Casimir bounds for Cr₁₀Fe₂ as a 12-site fragment of the face-centred cubic lattice

Sites 1, 2, 3, 4, 6, 7, 9, 10, 11, 12 are Cr³⁺ (s = 3/2); sites 5, 8 are Fe³⁺ (s = 5/2). H = Σ J Sᵢ·Sⱼ over 22 bonds (model values, cm⁻¹):
J = 20 on 1–5, 4–8, 5–6, 5–9, 7–8, 8–12
J = 10 on 1–2, 1–3, 1–6, 2–4, 2–7, 3–4, 3–6, 4–7, 6–9, 6–11, 7–10, 7–12, 9–10, 9–11, 10–12, 11–12
Bound E₀, the lowest of its 3.8×10⁷ energies, by splitting H into solvable pieces.

Bounds, including those in the coupled state's steps, are rounded outwards (lower ones down, upper ones up). Gaps, the slack and its shares come from the printed numbers.

If H is a sum of pieces, E₀ is at least the sum of their lowest eigenvalues. S(A) sums the spins on the sites A, so S(A)² = Σ s(s+1) + 2Σ Sᵢ·Sⱼ. Two such spins of sizes a and b, coupled to c (written a ⊗ b → c), have S(A)·S(B) = [c(c+1) − a(a+1) − b(b+1)]/2. Images are under the 4 symmetries generated by (1 4)(2 3)(5 8)(6 7)(9 12)(10 11) and (1 9)(2 10)(3 11)(4 12).

Minimizing each bond, E₀ ≥ −16×10×(3/2)×(3/2 + 1) − 6×20×(3/2)×(5/2 + 1) = −1230. That would need S₆·S(1,3,5,9,11) = −4×3.75 − 5.25 = −20.25, below its minimum −14.25.

A star is a site with some of its neighbours. A linear program shares the couplings among stars:
  10 S₆·S(1,3,5,9,11) ≥ −10×(3/2)×(17/2 + 1) = −142.5; likewise S₇·S(2,4,8,10,12)
  10 S₁·S(2,3,5) ≥ −10×(3/2)×(11/2 + 1) = −97.5; likewise S₄·S(2,3,8), S₉·S(5,10,11) and S₁₂·S(8,10,11)
  10 S₅·S(1,6,9) ≥ −10×(5/2)×(9/2 + 1) = −137.5; likewise S₈·S(4,7,12)
Pairs in several pieces get their full J: 2×10 = 20 on 1–5, 5–6 (and pairs equivalent by symmetry). So E₀ ≥ −2×142.5 − 4×97.5 − 2×137.5 = −950. No weights do better: ⟨Sᵢ·Sⱼ⟩ = −2.25 on 1–2, 1–6, 2–7, 3–4, 3–6, 4–7, 6–9, 6–11, 7–10, 7–12, 9–10, 11–12; −3.25 on 1–3, 2–4, 9–11, 10–12; −4.25 on 1–5, 4–8, 5–9, 8–12; −5.25 on 5–6, 7–8 obeys all such inequalities at this energy. But it makes S(1,5,6)² = 16.25 + 2×(−4.25 − 2.25 − 5.25) = −7.25, below its minimum 0.75.

Adding triangles:
  10 S₁·S(2,3,5) ≥ −10×(3/2)×(11/2 + 1) = −97.5; likewise S₄·S(2,3,8), S₉·S(5,10,11) and S₁₂·S(8,10,11)
  5 S(1,5,6)² ≥ 5×(1/2)×(3/2) = 3.75; likewise S(4,7,8)², S(5,6,9)² and S(7,8,12)²
  10 S₆·S(3,11) ≥ −10×(3/2)×(3 + 1) = −60; likewise S₇·S(2,10)
Pairs in several pieces get their full J: 2×10 = 20 on 1–5, 5–6 (and pairs equivalent by symmetry). Subtract the squares' s(s+1) terms, 40×3.75 + 20×8.75 = 325. So E₀ ≥ −4×97.5 + 4×3.75 − 2×60 − 325 = −820. Bicliques such as S(1,4)·S(2,3) gain nothing.

S(A)², S(B)² and S(A)·S(B) commute, so mixed pieces are solvable too, bonded or not:
  5 S₁·S(2,3,5) ≥ −5×(3/2)×(11/2 + 1) = −195/4; likewise S₄·S(2,3,8), S₉·S(5,10,11) and S₁₂·S(8,10,11)
  5 S₂·S(1,4,7) + (5/6) S(1,4,7)² is least at 3/2 ⊗ 9/2 → 3: 5×(−33/4) + (5/6)×(99/4) = −165/8 [4 images]
  15 S₅·S(1,6,9) + (25/6) S(1,6,9)² is least at 5/2 ⊗ 9/2 → 2: 15×(−55/4) + (25/6)×(99/4) = −825/8 [2 images]
  5 S₆·S(3,5,11) ≥ −5×(3/2)×(11/2 + 1) = −195/4; likewise S₇·S(2,8,10)
  −(10/3) S₁·S₄ ≥ −(10/3)×(3/2)×(3/2) = −15/2; likewise S₉·S₁₂
  −(5/3) S₁·S₇ ≥ −(5/3)×(3/2)×(3/2) = −15/4; likewise S₄·S₆, S₆·S₁₂ and S₇·S₉
  −(25/3) S₁·S₉ ≥ −(25/3)×(3/2)×(3/2) = −75/4; likewise S₄·S₁₂
Pairs in several pieces get their full J: 2×5 = 10 on 1–2, 1–3, 2–7; 2×5/3 − 10/3 = 0 on 1–4; 15 + 5 = 20 on 1–5, 5–6; 25/3 + 5/3 = 10 on 1–6; 5/3 − 5/3 = 0 on 1–7; 25/3 − 25/3 = 0 on 1–9 (and pairs equivalent by symmetry). Subtract the squares' s(s+1) terms, 35×(15/4) = 525/4. So E₀ ≥ −4×195/4 − 4×165/8 − 2×825/8 − 2×195/4 − 2×15/2 − 4×15/4 − 2×75/4 − 525/4 = −780.

Any state's mean energy bounds E₀ from above. A collinear state with 2, 3, 5, 8, 10, 11 down frustrates 1–6, 4–7, 6–9, 7–12 and gives −6×75 − 12×22.5 + 4×22.5 = −630. In a coupled state Sᵢ acts as gᵢS(A) (projection theorem), with g = 1 at first. Joining A to B adds the energy K times the product S(A)·S(B), where K = Σ J gᵢgⱼ over the bonds between them:
  Align S(1,6,9) to 9/2: g = 1/3, inner bonds 2×10×2.25 = 45.
  Align S(2,8,10) to 11/2: g = 3/11 for s = 3/2 and 5/11 for s = 5/2.
  S(2,8,10) with S₇, 11/2 ⊗ 3/2 → 4: product (20 − 35.75 − 3.75)/2 = −9.75, K = 2×10×(3/11) + 20×(5/11) = 160/11, energy −1560/11; g scales by (35.75 − 9.75)/20 = 13/10 and −3/10.
  S(2,7,8,10) with S₃, 4 ⊗ 3/2 → 11/2: product (35.75 − 20 − 3.75)/2 = 6, K = 0, energy 0; g scales by (20 + 6)/35.75 = 8/11 and 3/11.
  S(2,3,7,8,10) with S₄, 11/2 ⊗ 3/2 → 4: product (20 − 35.75 − 3.75)/2 = −9.75, K = 10×(156/605) + 10×(3/11) + 10×(−12/55) + 20×(52/121) = 1418/121, energy < −114.260; g scales by (35.75 − 9.75)/20 = 13/10 and −3/10.
  S(2,3,4,7,8,10) with S₁₁, 4 ⊗ 3/2 → 11/2: product (35.75 − 20 − 3.75)/2 = 6, K = 0, energy 0; g scales by (20 + 6)/35.75 = 8/11 and 3/11.
  S(2,3,4,7,8,10,11) with S₁₂, 11/2 ⊗ 3/2 → 4: product (20 − 35.75 − 3.75)/2 = −9.75, K = 10×(−624/3025) + 20×(2704/6655) + 10×(8112/33275) + 10×(3/11) > 11.2285, energy < −109.477; g scales by (35.75 − 9.75)/20 = 13/10 and −3/10.
  S(2,3,4,7,8,10,11,12) with S₅, 4 ⊗ 5/2 → 13/2: product (48.75 − 20 − 8.75)/2 = 10, K = 0, energy 0; g scales by (20 + 10)/48.75 = 8/13 and 5/13.
  S(1,6,9) with S(2,3,4,5,7,8,10,11,12), 9/2 ⊗ 13/2 → 2: product (6 − 24.75 − 48.75)/2 = −33.75, K = 2×10×(32448/166375)×(1/3) + 2×10×(624/3025)×(1/3) + 3×20×(1/3)×(5/13) + 2×10×(12/55)×(1/3) > 11.82225, energy < −399.000.
So E₀ ≤ 45 − 1560/11 − 114.260 − 109.477 − 399.000 < −719.55, with S = 2.

method | certified E₀ | relative gap to −747.21
22 bonds | ≥ −1230.00 | 65%
+ 120 stars | ≥ −950.00 | 27%
+ 8 triangles | ≥ −820.00 | 9.7%
+ 8 bicliques | ≥ −820.00 | 9.7%
20 pieces as above | ≥ −780.00 | 4.4%
best mixed pieces found on pairs, ≤ 6 connected sites, stars or bicliques (0.3 s) | ≥ −777.05 | 4.0%
SDP, ⟨O†O⟩ ≥ 0 for O linear in the spins (22 moments, <0.1 s) | ≥ −987.39 | 32%
SDP, O quadratic (621 moments, 0.9 s) | ≥ −749.66 | 0.33%
collinear | ≤ −630.00 | 16%
coupled | ≤ −719.55 | 3.7%
matrix-product state (80 multiplets kept, S = 2, 3 s) | ≤ −747.21 | 0

Uncertified ⟨Sᵢ·Sⱼ⟩, averaged over images, in the matrix-product state (coupled state in brackets): −2.46 (−2.43) on 1–2, −2.51 (−2.42) on 1–3, −4.43 (−4.20) on 1–5, 2.16 (2.16) on 1–6, −2.54 (−2.52) on 2–7, −4.45 (−4.38) on 5–6. The last split's slack, −747.21 + 780 = 32.79, divides among its pieces by how far their means in that state (from unrounded correlations) exceed their minima:
piece | mean | minimum | share with images
5 S₂·S(1,4,7) + (5/6) S(1,4,7)² | −18.3 | −20.625 | 28%
15 S₅·S(1,6,9) + (25/6) S(1,6,9)² | −99.33 | −103.125 | 23%
5 S₁·S(2,3,5) | −47.04 | −48.75 | 21%
−(5/3) S₁·S₇ | −3.06 | −3.75 | 8%
−(25/3) S₁·S₉ | −17.64 | −18.75 | 7%
5 S₆·S(3,5,11) | −47.7 | −48.75 | 6%
−(10/3) S₁·S₄ | −6.51 | −7.5 | 6%
Rounding makes the shares total 99%.